Which solvable potential comes closest to a Cornell potential with a Gaussian contact term for bottom–charm mesons?

In the continuum in three dimensions, H = −0.4∇² + V(r), in GeV and GeV⁻¹, for a reduced mass of 1.25, with V(r) = −0.5/r + 0.18r − 0.6e^(−r²). With n radial nodes, bound the levels (n = 0, ℓ = 3), (n = 1, ℓ = 2), (n = 2, ℓ = 1) and (n = 3, ℓ = 0) by pointwise comparison with solvable potentials. Errors, in brackets, are relative to the kinetic energy.

Bounds are rounded outwards (lower ones down, upper ones up). Errors and the gap come from the printed numbers.

Let U be V plus the centrifugal term. If U − W ≥ c everywhere, min–max puts each level above c plus W's level, and U − W ≤ c puts it below. Each c is proved in interval arithmetic, for rounded parameters. Only some of the forms tried are listed. On each side the last is the best, leaving aside any that barely improves on a simpler one. Errors are measured from the middle of the node count's interval.

For n = 0, ℓ = 3, U = −0.5/r + 0.18r − 0.6e^(−r²) + 4.8/r², and a validated node count gives 1.06022 < E < 1.06023, with a kinetic energy near 0.441.
- The Coulomb form, W = 0.4[s(s − 1)/r² − b/r], has the level 0.4[−b²/(2n + 2s)²]. With s = 4 and b = 8.19: W = 4.8/r² − 3.276/r and U − W ≥ 1.4137, tightest at r ≈ 3.9. Adding 0.4[−(8.19/8)²] ≈ −0.4192 gives E ≥ 0.994 (15%).
- The Pöschl–Teller form, W = 0.4[α²s(s − 1)/sinh²(αr) − α²b(b + 1) sech²(αr)], has the level 0.4[−α²(b − s − 2n)²] if b > s + 2n. With α = 0.14, s = 3.63 and b = 14.3: W = 0.074847696/sinh²(0.14r) − 1.7153136 sech²(0.14r) and U − W ≥ 1.95065, tightest at r ≈ 5.1. Adding 0.4[−(0.14·10.67)²] ≈ −0.89258 gives E ≥ 1.0580 (0.50%).
- From below, the search found no gain from moving s away from 4 in the Coulomb form.
- The oscillator form, W = 0.4[s(s − 1)/r² + b²r²], has the level 0.4[b(4n + 2s + 1)]. With s = 4 and b = 0.246: W = 4.8/r² + 0.0242064r² and U − W ≤ 0.2102, tightest at r ≈ 4.3. Adding 0.4[0.246·9] ≈ 0.8856 gives E ≤ 1.096 (8.1%).
- The trigonometric Rosen–Morse form, W = 0.4[s(s − 1)α²/sin²(αr) − bα cot(αr)], has the level 0.4[−b²/(2n + 2s)² + α²(n + s)²] inside a wall at π/α. With α = 0.24, s = 4.87 and b = 8.1: W = 0.434232576/sin²(0.24r) − 0.7776 cot(0.24r) and U − W ≤ 0.79466, tightest at r ≈ 2.9 and 5.2. Adding 0.4[1.1688² − (8.1/9.74)²] ≈ 0.26980 gives E ≤ 1.0645 (0.97%).
- From above, the search found no gain from moving s away from 4 in the oscillator form.
The gap is 1.5%. This is how far the two best curves lie from U:
r | 2.1 | 3 | 4.1 | 5.3 | 6.6
probability inside r | 2% | 14% | 50% | 85% | 98%
Pöschl–Teller, below | 0.00418 | 0.00079 | 0.00170 | 0.00011 | 0.01209
trigonometric Rosen–Morse, above | 0.02553 | 0.00020 | 0.00224 | 0.00004 | 0.01680

For n = 1, ℓ = 2, U = −0.5/r + 0.18r − 0.6e^(−r²) + 2.4/r², and a validated node count gives 1.18552 < E < 1.18553, with a kinetic energy near 0.498.
- Coulomb, with s = 3 and b = 8.11: W = 2.4/r² − 3.244/r and U − W ≥ 1.4055, tightest at r ≈ 3.9. Adding 0.4[−(8.11/8)²] ≈ −0.4111 gives E ≥ 0.994 (38%).
- Pöschl–Teller, with α = 0.13, s = 2.48 and b = 16.3: W = 0.024811904/sinh²(0.13r) − 1.9062524 sech²(0.13r) and U − W ≥ 2.12301, tightest at r ≈ 2.1. Adding 0.4[−(0.13·11.82)²] ≈ −0.94446 gives E ≥ 1.1785 (1.4%).
- Oscillator, with s = 3 and b = 0.227: W = 2.4/r² + 0.0206116r² and U − W ≤ 0.2851, tightest at r ≈ 4.9. Adding 0.4[0.227·11] ≈ 0.9988 gives E ≤ 1.284 (20%).
- Trigonometric Rosen–Morse, with α = 0.27, s = 3.53 and b = 5.87: W = 0.260425044/sin²(0.27r) − 0.63396 cot(0.27r) and U − W ≤ 0.7719, tightest at r ≈ 1.9 and 5.8. Adding 0.4[1.2231² − (5.87/9.06)²] ≈ 0.4305 gives E ≤ 1.203 (3.5%).

For n = 2, ℓ = 1, U = −0.5/r + 0.18r − 0.6e^(−r²) + 0.8/r², and a validated node count gives 1.2961 < E < 1.2962, with a kinetic energy near 0.556.
- Coulomb, with s = 2 and b = 8.19: W = 0.8/r² − 3.276/r and U − W ≥ 1.4137, tightest at r ≈ 3.9. Adding 0.4[−(8.19/8)²] ≈ −0.4192 gives E ≥ 0.994 (54%).
- Pöschl–Teller, with α = 0.16, s = 1.38 and b = 12.9: W = 0.005369856/sinh²(0.16r) − 1.8361344 sech²(0.16r) and U − W ≥ 1.8327, tightest at r ≈ 1.1 and 6.3. Adding 0.4[−(0.16·7.52)²] ≈ −0.5791 gives E ≥ 1.253 (7.8%).
- Oscillator, with s = 2 and b = 0.211: W = 0.8/r² + 0.0178084r² and U − W ≤ 0.3604, tightest at r ≈ 5.5. Adding 0.4[0.211·13] ≈ 1.0972 gives E ≤ 1.458 (29%).
- Trigonometric Rosen–Morse, with α = 0.29, s = 2.31 and b = 4.65: W = 0.101798004/sin²(0.29r) − 0.5394 cot(0.29r) and U − W ≤ 0.8248, tightest at r ≈ 1.2 and 6.4. Adding 0.4[1.2499² − (4.65/8.62)²] ≈ 0.5085 gives E ≤ 1.334 (6.8%).

For n = 3, ℓ = 0, U = −0.5/r + 0.18r − 0.6e^(−r²), and a validated node count gives 1.4042 < E < 1.4043, with a kinetic energy near 0.595.
- Coulomb, with s = 1 and b = 8.21: W = −3.284/r and U − W ≥ 1.4157, tightest at r ≈ 3.9. Adding 0.4[−(8.21/8)²] ≈ −0.4213 gives E ≥ 0.994 (69%).
- Pöschl–Teller, with α = 0.26, s = 0.65 and b = 9.32: W = −0.0061516/sinh²(0.26r) − 2.600772096 sech²(0.26r) and U − W ≥ 1.4188, tightest at r ≈ 0.33 and 6.1. Adding 0.4[−(0.26·2.67)²] ≈ −0.1928 gives E ≥ 1.226 (30%).
- Oscillator, with s = 1 and b = 0.197: W = 0.0155236r² and U − W ≤ 0.4387, tightest at r ≈ 6.2. Adding 0.4[0.197·15] ≈ 1.1820 gives E ≤ 1.621 (36%).
- Trigonometric Rosen–Morse, with α = 0.29, s = 1.56 and b = 4.56: W = 0.029387904/sin²(0.29r) − 0.52896 cot(0.29r) and U − W ≤ 0.8915, tightest at r ≈ 0.68 and 6.8. Adding 0.4[1.3224² − (4.56/9.12)²] ≈ 0.5995 gives E ≤ 1.491 (15%).

By these comparisons, the step from (n = 0, ℓ = 3) up to (n = 1, ℓ = 2) is between 0.114 and 0.145, which proves their order.